Ising model on the square lattice, with J₁, J₂, J₄, J₅ and J₆

The infinite square lattice consists of the integer points (x, y), with metric R² = x² + y². Each site has a spin σ = ±1, and H = Σ J σᵢσⱼ, counting each pair once, with couplings labelled by symmetry class.

class | R² | example | pairs per site
1 | 1 | (0,0) to (1,0) | 2
2 | 2 | (0,0) to (1,1) | 2
4 | 5 | (0,0) to (2,1) | 4
5 | 8 | (0,0) to (2,2) | 2
6 | 9 | (0,0) to (3,0) | 2

Bound the ground-state energy per site, E₀, for (J₁, J₂, J₄, J₅, J₆) = (3, 1, −1, −1, 1), (−6, −1, −4, 5, 5), (3, −1, 1, 2, −2) and (−8, −2, 2, 6, 7).

With spatial averages C = ⟨σᵢσⱼ⟩, the energy per site is E = 2J₁C₁ + 2J₂C₂ + 4J₄C₄ + 2J₅C₅ + 2J₆C₆. An inequality that holds in every state of a small cluster can be averaged over all the cluster's symmetry images. That makes it a linear constraint on these moments in any configuration, periodic or not. Below, a, b, c, … are the values on a cluster's sites, in order, and brackets give the classes of their pairs. Each step adds a constraint that the last optimum violates, and minimizes E again. The steps were picked from a wider search, with the final certificate known.

For (3, 1, −1, −1, 1), E = 6C₁ + 2C₂ − 4C₄ − 2C₅ + 2C₆. Term by term, E ≥ −16 at the moments (C₁, C₂, C₄, C₅, C₆) = (−1, −1, 1, 1, −1).
On the triangle a (0,0), b (3,0), c (1,2) [ac in class 4; bc in 5; ab in 6], ⟨(a+b−c)²⟩ = 3 − 2C₄ − 2C₅ + 2C₆ ≥ 1, as the sum is odd, so L₁ = 1 − C₄ − C₅ + C₆ ≥ 0. It was −2 at the last optimum; now linear programming gives E ≥ −12 at (−1, −1, 1, 1, 1).
On the right triangle a (0,0), b (1,0), c (0,1) [ab, ac in 1; bc in 2], (a+b+c)² ≥ 1 gives L₂ = 1 + 2C₁ + C₂ ≥ 0. It was −2; now E ≥ −8 at (−1, 1, 1, 1, 1).
On (0,0), (1,0), (2,1) [ab in 1; bc in 2; ac in 4], (a+b−c)² ≥ 1 gives L₃ = 1 + C₁ − C₂ − C₄ ≥ 0. It was −2; now E ≥ −20/3 at (−1/3, −1/3, 1, 1, 1).
On (0,0), (2,1), (1,2) [bc in 2; ab, ac in 4], (b+c−a)² ≥ 1 gives L₄ = 1 + C₂ − 2C₄ ≥ 0. It was −4/3; now E ≥ −6 at (−1/2, 0, 1/2, 1, 1/2).
On a (−1,0), b (2,0), c (0,1), d (1,1), e (0,2) [cd, ce in 1; ac, bd, de in 2; ad, ae, bc in 4; be in 5; ab in 6], ⟨(c+d+e−a−b)²⟩ = 5 + 4C₁ − 2C₂ − 6C₄ − 2C₅ + 2C₆ ≥ 1, so L₅ = 2 + 2C₁ − C₂ − 3C₄ − C₅ + C₆ ≥ 0. It was −1; now E ≥ −16/3 at (−1/3, −1/3, 1/3, 1, 1/3).
The certificate is E + 16/3 = (4/3)L₁ + (7/3)L₂ + (1/3)L₄ + (2/3)L₅, in which no term is negative. From above, a search of periodic cells suggests σ = −1 only where 3x + y ≡ 0, 1, 2 mod 6 (6-site cell). Per cell 8 of 12, 8 of 12, 8 of 24, 8 of 12 and 12 of 12 pairs are antiparallel, and the moments are (−1/3, −1/3, 1/3, −1/3, −1), so E₀ = −16/3.
Relative to the ordering energy (a uniformly random configuration’s energy minus this one’s), 16/3, the gap went 200%, 125%, 50%, 25%, 13%, 0, and dropping one constraint reopens it to 29% (L₁), 88% (L₂), 13% (L₄) or 13% (L₅). The simpler choice of σ = −1 only where 2x + y ≡ 0, 1 mod 4 (4-site cell) has moments (−1/2, 0, 1/2, −1, −1/2), so the certificate's nonzero term is L₁ = 1, and it lies (4/3)·1 = 4/3 above the lower bound.

For (−6, −1, −4, 5, 5), E = −12C₁ − 2C₂ − 16C₄ + 10C₅ + 10C₆. With L₁ to L₅, E ≥ −50 at (1, 1, 1, −1, −1).
On (0,0), (1,0), (2,2) [ab in 1; bc in 4; ac in 5], (a−b+c)² ≥ 1 gives L₆ = 1 − C₁ − C₄ + C₅ ≥ 0. It was −2; now E ≥ −74/3 at (1/3, 1, 1/3, −1/3, −1).
On (0,0), (3,0), (1,1) [ac in 2; bc in 4; ab in 6], (a+b−c)² ≥ 1 gives L₇ = 1 − C₂ − C₄ + C₆ ≥ 0. It was −4/3; now E ≥ −22 at (1, 0, 0, 0, −1).
On the sites of L₂, (b+c−a)² ≥ 1 gives L₈ = 1 − 2C₁ + C₂ ≥ 0. It was −1, but (1/3, −1/3, 1/3, −1/3, −1) still reaches −22.
On a (1,0), b (2,0), c (0,1), d (1,1), e (0,2) [ab, ad, cd, ce in 1; ac, bd, de in 2; ae, bc in 4; be in 5], ⟨(b+d+e−a−c)²⟩ = 5 − 8C₁ + 6C₂ − 4C₄ + 2C₅ ≥ 1, so L₉ = 2 − 4C₁ + 3C₂ − 2C₄ + C₅ ≥ 0. It was −4/3; now E ≥ −190/9 at (−1/9, −1/3, 1/3, −7/9, −1).
On the sites of L₁, (a+b+c)² ≥ 1 gives L₁₀ = 1 + C₄ + C₅ + C₆ ≥ 0. It was −4/9; now E ≥ −20 at (0, −1/5, 2/5, −3/5, −4/5).
On a (1,−1), b (0,0), c (1,0), d (2,0), e (−1,1), f (0,1), g (1,1), k (2,1), l (3,1), m (0,2), o (1,2), p (2,2), r (1,3), add these lines, whose means follow the arrows:
  −2(ac + bc + bf + cd + dk + ef + fm + kl + kp + mo + op + or) → −24C₁
  −(cf + ck + fo + ko) − 2(ab + ad + be + dl + em + lp + mr + pr) → −20C₂
  −(af + ak + ce + cl + eo + fr + kr + lo) − 4(bk + bo + cm + cp + df + do + fp + km) → −40C₄
  4(bp + dm) + 3(ae + al + er + lr) → 20C₅
  6(ao + cr + ek + fl) → 24C₆
  4(bd + bm + dp + mp) − 4(ag + eg + gl + gr) → 0, in a further class 3, with R² = 4
Over 2¹³ states the least sum is −40, so L₁₁ = 10 − 6C₁ − 5C₂ − 10C₄ + 5C₅ + 6C₆ ≥ 0. It was −4/5; now E ≥ −550/29 at (−1/29, −7/29, 11/29, −19/29, −21/29).
On the sites of L₁₁, add:
  −6(ac + ef + kl + or) − 8(bc + bf + cd + cg + dk + fg + fm + gk + go + kp + mo + op) → −120C₁
  8(bg + dg + gm + gp) + 5(cf + ck + fo + ko) → 52C₂
  −3(af + ak + ce + cl + eo + fr + kr + lo) − 8(bk + bo + cm + cp + df + do + fp + km) → −88C₄
  9(ae + al + er + lr) + 8(bp + dm) → 52C₅
  6(ao + cr + ek + fl) → 24C₆
  8(bd + bm + co + dp + fk + mp) − 12(ag + eg + gl + gr) → 0, in class 3
Over 2¹³ states the least sum is −80, so L₁₂ = 20 − 30C₁ + 13C₂ − 22C₄ + 13C₅ + 6C₆ ≥ 0. It was −96/29; now E ≥ −92/5 at (−2/15, −1/5, 2/5, −3/5, −4/5).
The certificate is E + 92/5 = (29/20)L₄ + (1/10)L₇ + (21/10)L₁₀ + (9/8)L₁₁ + (7/40)L₁₂. Take σ = −1 only where 5x − 2y ≡ 0, 1, 2, 3, 4, 5, 9, 10, 11, 12, 13, 14, 21, 22, 23 mod 30 (30-site cell). Per cell 34 of 60, 36 of 60, 36 of 120, 48 of 60 and 54 of 60 pairs are antiparallel, which matches the optimum, so E₀ = −92/5.
Relative to the ordering energy, 92/5, the gap went 172%, 34%, 20%, 20%, 15%, 8.7%, 3.1%, 0, and dropping one constraint reopens it to 3.0% (L₄), 0.075% (L₇), 7.5% (L₁₀), 3.3% (L₁₁) or 3.1% (L₁₂). As C₄ = 2/5 − (13/40)L₄ + (3/20)L₇ + (3/20)L₁₀ − (1/16)L₁₁ + (1/80)L₁₂, any configuration within ε of E₀ has 2/5 − (13/58)ε ≤ C₄ ≤ 2/5 + (3/2)ε.

For (3, −1, 1, 2, −2), E = 6C₁ − 2C₂ + 4C₄ + 4C₅ − 4C₆. With L₁ to L₁₂, E ≥ −20 at (−1, 1, −1, −1, 1).
On a (0,−1), b (2,−1), c (0,0), d (1,0), e (2,0), f (0,1), g (1,1), k (2,1), l (0,2), m (2,2), add:
  4(ac + be + fl + km) + cf + ek → 18C₁
  −2(ad + bd + gl + gm) → −8C₂
  4(ck + ef) + 2(ag + bg + dl + dm) − (ae + bc + fm + kl) → 12C₄
  4(ak + bf + cm + el) → 16C₅
  −7(al + bm) → −14C₆
  ab + ce + fk + lm − (af + bk + cl + em) → 0, in class 3
Over 2¹⁰ states the least sum is −24, so L₁₃ = 12 + 9C₁ − 4C₂ + 6C₄ + 8C₅ − 7C₆ ≥ 0. It was −22; now E ≥ −60/7 at (−1, 1, −1, 1, 1/7).
On the sites of L₁₃, add:
  5(ac + be + fl + km) + 2(cf + ek) → 24C₁
  −(ad + bd + gl + gm) → −4C₂
  2(ck + ef) + ae + ag + bc + bg + dl + dm + fm + kl → 12C₄
  2(ak + bf + cm + el) → 8C₅
  −8(al + bm) → −16C₆
  2(ab + ce + fk + lm) − 2(af + bk + cl + em) → 0, in class 3
Over 2¹⁰ states the least sum is −24, so L₁₄ = 6 + 6C₁ − C₂ + 3C₄ + 2C₅ − 4C₆ ≥ 0. It was −18/7; now E ≥ −23/3 at (−1/2, 1, −1, 1/6, −1/6).
On the sites of L₁₃, add:
  7(ac + be + fl + km) + 4(cf + ek) − 2(cd + de + fg + gk) → 28C₁
  −2(ad + bd + cg + df + dk + eg + gl + gm) → −16C₂
  4(ck + ef) + 2(ae + bc + fm + kl) → 16C₄
  2(ak + bf + cm + el) → 8C₅
  −10(al + bm) → −20C₆
  4(ce + fk) + 2(ab + lm) − 3(af + bk + cl + em) → 0, in class 3
Over 2¹⁰ states the least sum is −32, so L₁₅ = 8 + 7C₁ − 4C₂ + 4C₄ + 2C₅ − 5C₆ ≥ 0. It was −7/3; now E ≥ −128/17 at (−5/17, 3/17, −1, −3/17, 3/17).
On a cluster of 10 sites, optimized weights (not listed), checked on all 2¹⁰ states, give L₁₆ = 36 + 37C₁ − 6C₂ + 32C₄ + 24C₅ − 15C₆ ≥ 0. It was −252/17; now E ≥ −7 at (−4/7, 5/14, 1/14, −5/14, 3/7).
The certificate is E + 7 = (9/28)L₁₃ + (3/14)L₁₄ + (1/14)L₁₅ + (1/28)L₁₆. Take σ = −1 only where 4x − y ≡ 0, 1, 3, 5, 8, 10 mod 12 (12-site cell). Per cell 18 of 24, 8 of 24, 24 of 48, 16 of 24 and 6 of 24 pairs are antiparallel, and the moments are (−1/2, 1/3, 0, −1/3, 1/2), so E₀ = −7.
Relative to the ordering energy, 7, the gap went 186%, 22%, 9.5%, 7.6%, 0, and dropping one constraint reopens it to 15% (L₁₃), 2.9% (L₁₄), 2.9% (L₁₅) or 7.6% (L₁₆). The simpler choice of σ = −1 only where 3x + 2y ≡ 0, 1, 2 mod 6 (6-site cell) has moments (−2/3, 1/3, 0, −1/3, 0), so the certificate's nonzero terms are L₁₃ = 2, L₁₄ = 1, L₁₅ = 4/3 and L₁₆ = 4/3, and it lies (9/28)·2 + (3/14)·1 + (1/14)·(4/3) + (1/28)·(4/3) = 1 above the lower bound.

For (−8, −2, 2, 6, 7), E = −16C₁ − 4C₂ + 8C₄ + 12C₅ + 14C₆. With L₁ to L₁₆, E ≥ −218/7 at (1, 1, −3/7, −1/7, −3/7).
On (0,0), (1,1), (2,2) [ab, bc in 2; ac in 5], (a−b+c)² ≥ 1 gives L₁₇ = 1 − 2C₂ + C₅ ≥ 0. It was −8/7; now E ≥ −30 at (1, 1, −1, 1, −1).
On the straight row a (2,0), b (1,0), c (0,0), d (−1,0) [ab, bc, cd in 1; da in 6], one of a = b, b = c, c = d, d ≠ a must fail. Their failure rates obey 3(1 − C₁)/2 + (1 + C₆)/2 ≥ 1, or L₁₈ = 2 − 3C₁ + C₆ ≥ 0. It was −2; now E ≥ −22 at (3/5, 1/5, −1/5, −3/5, −1/5).
On the centred square a (0,0), b (2,0), c (1,1), d (0,2), e (2,2) [ac, bc, cd, ce in 2; ab, ad, be, de in 3; ae, bd in 5], ⟨(a+b−c+d+e)²⟩ = 5 − 8C₂ + 4C₅ + 8C₃ ≥ 1, so 1 − 2C₂ + C₅ + 2C₃ ≥ 0. On a (0,−2), b (−2,0), c (0,0), d (1,0), e (0,1) [cd, ce in 1; de in 2; ac, bc in 3; ad, be in 4; ab in 5; ae, bd in 6], ⟨(a+b−c+d+e)²⟩ = 5 − 4C₁ + 2C₂ + 4C₄ + 2C₅ + 4C₆ − 4C₃ ≥ 1, so 2 − 2C₁ + C₂ + 2C₄ + C₅ + 2C₆ − 2C₃ ≥ 0. Adding these two cancels C₃ and leaves L₁₉ = 3 − 2C₁ − C₂ + 2C₄ + 2C₅ + 2C₆ ≥ 0. It was −2/5; now E ≥ −3687/175 at (29/70, 6/35, 3/50, −53/175, −53/70).
On the sites of L₁₁, add:
  −4(ac + ef + kl + or) − 6(cg + fg + gk + go) → −40C₁
  5(cf + ck + fo + ko) − 4(ab + ad + be + bg + dg + dl + em + gm + gp + lp + mr + pr) → −28C₂
  5(af + ak + ce + cl + eo + fr + kr + lo) − 4(bk + bo + cm + cp + df + do + fp + km) → 8C₄
  9(ae + al + er + lr) + 4(bp + dm) → 44C₅
  14(ao + cr + ek + fl) → 56C₆
  4(bd + bm + dp + mp) − 2(ag + eg + gl + gr) − 4(co + fk) → 0, in class 3
Over 2¹³ states the least sum is −72, so L₂₀ = 18 − 10C₁ − 7C₂ + 2C₄ + 11C₅ + 14C₆ ≥ 0. It was −202/175; now E ≥ −854/41 at (129/287, 29/287, −5/287, −95/287, −187/287).
On a cluster of 13 sites, optimized weights (not listed), checked on all 2¹³ states, give L₂₁ = 26 − 22C₁ − 3C₂ + 10C₄ + 15C₅ + 18C₆ ≥ 0. It was −304/287; now E ≥ −61/3 at (1/2, 1/3, 0, −1/3, −1/2).
The certificate is E + 61/3 = (1/6)L₁₇ + (1/6)L₁₈ + (7/6)L₁₉ + (1/8)L₂₀ + (13/24)L₂₁. Take σ = −1 only where 2x − y ≡ 0, 1, 2, 3, 4, 5 mod 12 (12-site cell). Per cell 6 of 24, 8 of 24, 24 of 48, 16 of 24 and 18 of 24 pairs are antiparallel, which matches the optimum, so E₀ = −61/3.
Relative to the ordering energy, 61/3, the gap went 53%, 48%, 8.2%, 3.6%, 2.4%, 0, and dropping one constraint reopens it to 0.11% (L₁₇), 0.25% (L₁₈), 2.3% (L₁₉), 0.41% (L₂₀) or 2.4% (L₂₁). For general couplings the multipliers are (8J₅ − 3J₁ − 2J₂ − 6J₄ − 9J₆)/6 on L₁₇, (3J₄ + 3J₆ − 3J₁ − 5J₂ − 10J₅)/6 on L₁₈, (3J₁ − 8J₂ + 24J₄ − 16J₅ + 9J₆)/6 on L₁₉, (J₁ − J₂ − J₄ − 2J₅ + 3J₆)/8 on L₂₀ and (7J₂ + 14J₅ − 3J₁ − 9J₄ − 9J₆)/24 on L₂₁. Varying J₄ alone, the proof holds for 41/24 ≤ J₄ ≤ 13/6.

The searches whose results were kept took 4 s.